Finite-size gap criteria for a qutrit chain with a matrix-product ground state

On an infinite chain with the states |0⟩, |1⟩, |2⟩, Ω has amplitudes ⋯A(s₁)A(s₂)⋯, where
A(0) = [[2,0], [1,0]]
A(1) = [[0,0], [2,2]]
A(2) = [[1,1], [−1,−1]]
In H = Σhᵢ, each h projects 2 adjacent sites on the kernel of their density matrix in Ω. Bound the bulk gap Δ.

All bounds are rounded outwards (lower ones down, upper ones up). The percentage width comes from the printed bounds, as does the percentage after “at least”, which is rounded down.

The entries of A(s₁)A(s₂) give the 2-site states that occur in Ω:
(1,1): 4|00⟩ + 2|02⟩ + 3|20⟩ + 2|21⟩
(1,2): 2|02⟩ + 2|21⟩
(2,1): 2|00⟩ + |02⟩ + 6|10⟩ + 4|11⟩ − 3|20⟩ − 2|21⟩
(2,2): |02⟩ + 4|11⟩ − 2|21⟩
They span 4 of 9 dimensions. Products of length 2 span all 2×2 matrices and 3 sites have exactly 4 zero-energy states. So on any longer stretch those differ only by their end indices, and Ω is the infinite chain's only one. The range of h is the orthogonal complement, spanned by these orthogonal vectors (squared norms in brackets):
φ₁ = |01⟩ (1)
φ₂ = |12⟩ (1)
φ₃ = |22⟩ (1)
φ₄ = 3|00⟩ − 3|10⟩ − 4|20⟩ (34)
φ₅ = 4|02⟩ − 3|11⟩ − 4|21⟩ (41)

H² is H plus anticommutators, and only those of overlapping terms can be negative. Projectors obey {h₁,h₂} ≥ −c(h₁ + h₂), where c² is the largest eigenvalue x < 1 of h₁h₂. Its distinct blocks with such an x above 0, with the inner products of the unnormalized vectors:
φ₁|0⟩, φ₂|0⟩, φ₃|0⟩, φ₄|0⟩, φ₅|0⟩ against |0⟩φ₄, |1⟩φ₄, |2⟩φ₄: [[−3,0,0], [0,−4,0], [0,0,−4], [9,−9,−12], [−16,9,12]]; (1394x − 481)(17x − 8)(x − 1) = 0; x = 8/17
φ₁|1⟩, φ₂|1⟩, φ₃|1⟩, φ₄|2⟩, φ₅|1⟩ against |0⟩φ₅, |1⟩φ₅, |2⟩φ₅: [[−3,0,0], [0,−4,0], [0,0,−4], [12,−12,−16], [−16,9,12]]; (1681x − 481)(41x − 16)(x − 1) = 0; x = 16/41
So c ≤ 0.686: H² ≥ (1 − 2c)H has coefficient −0.372 and fails.

Finite-size criteria. Let εₘ be the least nonzero level of m consecutive terms. Here ε₆ ≥ 0.3140, so for weights wⱼ the translates of (Σwⱼhⱼ)² sum to at least ε₆(Σwⱼ)²H/6, by Cauchy–Schwarz. That sum counts the products of terms n apart with weight qₙ = Σwⱼwⱼ₊ₙ. Compared with q₁H², it lacks only products of commuting terms, which are ≥ 0, and h² = h bounds its excess.
Knabe's flat weights: w = (1, 1, 1, 1, 1, 1), q = (6, 5, 4, 3, 2, 1), so 5H² + H ≥ (6²/6)·0.3140H, and Δ ≥ 0.1768.
Gosset and Mozgunov's j(m + 1 − j): w = (3, 5, 6, 6, 5, 3), q = (140, 126, 96, 61, 30, 9), so 126H² + 14H ≥ (28²/6)·0.3140H, and Δ ≥ 0.214.

The transfer map E(X) = ΣA(s)XA(s)ᵀ is [[5,1,1,1], [1,−1,−1,−1], [1,−1,−1,−1], [6,5,5,5]] on X₁₁,X₁₂,X₂₁,X₂₂. From x²(x − 1)(x − 7) = 0 its top eigenvalue is λ = 7, with left eigenvector L = [[4,1], [1,1]] and right R = [[7,−1], [−1,16]]. The next in modulus is 1, so the correlation length is 0.514.

Upper bound. Superpose, with phases zˣ = e^(ikx), the states in which site x has B in place of A, where B(0) = 3e₁₁ + e₁₂, B(1) = −2e₂₂, B(2) = e₁₁ + e₂₂ in matrix units eᵢⱼ. A term of H feels only the copies with B under it, and each φ contributes:
φ | N = ⟨φ|BA + zAB⟩ | tr(N†LNR)/‖φ‖²
φ₁ | 2e₁₁ + 2e₁₂ | 336
φ₂ | (2+2z)e₂₁ + (2+2z)e₂₂ | 168 + 168 cos k
φ₃ | (1+z)e₁₁ + (1+z)e₁₂ + (−1−z)e₂₁ + (−1−z)e₂₂ | 126 + 126 cos k
φ₄ | (13+6z)e₁₁ + 2ze₁₂ + (2+3z)e₂₁ + ze₂₂ | 6657/34 + (2460/17) cos k
φ₅ | (8+8z)e₁₁ + (8+8z)e₁₂ + (4+4z)e₂₁ + (4+4z)e₂₂ | 14112/41 + (14112/41) cos k
The sum 1170 + 782.9 cos k, over λ²tr(LR) = 2058, is the energy per site: 0.9489 at k = 0. Less their component 23/49 along Ω, copies 0,1,2,3 sites apart overlap by 1.13, 0.652, 69/343, 69/2401, and the Fourier sum of all overlaps is the squared norm per site, 2.907. So Δ ≤ 0.327. The single mode Σₓe^(ikx)(Oₓ − ⟨O⟩)Ω with O = |0⟩⟨0| and k = 0 gives 333/697. Optimizing B on 1, 2, 3, 4, 5 sites (8, 24, 72, 216, 648 parameters, 2 s) gives Δ ≤ 0.32144, 0.321283, 0.321276, 0.321276, 0.321276 at k = 0.

The lower bounds from each length follow. A semidefinite program also finds a γ for which H² − γH splits into positive m-term pieces and positive distant products, so Δ ≥ γ.
m | largest matrix | εₘ ≥ | Knabe | Gosset–Mozgunov | unknowns in the program | γ | seconds
2 | 9 | 0.3140 | none | none | 5 | 0.3140 | 0.03
3 | 27 | 0.3140 | none | 7/360 | 71 | 0.32110 | 0.06
4 | 81 | 0.3140 | 0.0853 | 0.135 | 755 | 0.321261 | 0.3
5 | 243 | 0.3140 | 0.1425 | 0.187 | – | not run | 0.05
6 | 729 | 0.3140 | 0.1768 | 0.214 | – | not run | 0.8

So 0.321261 ≤ Δ ≤ 0.321276, a width of 0.0047% of the upper bound. The level ε₆ ≤ 0.3141, with 26, 39, 20, 10, 4, 1% of its energy on successive terms, lies at least 2.2% below Δ: the ends put it inside the bulk gap.

Multiplying A(1) by t and rebuilding h gives these brackets, from γ on 4 terms and B on 4 sites:
t | correlation length | Δ
1/3 | 0.664 | 0.0783 to 0.0784
1/2 | 0.520 | 0.185 to 0.186
1 | 0.514 | 0.321 to 0.322
2 | 0.616 | 0.368 to 0.372
3 | 0.439 | 0.549 to 0.553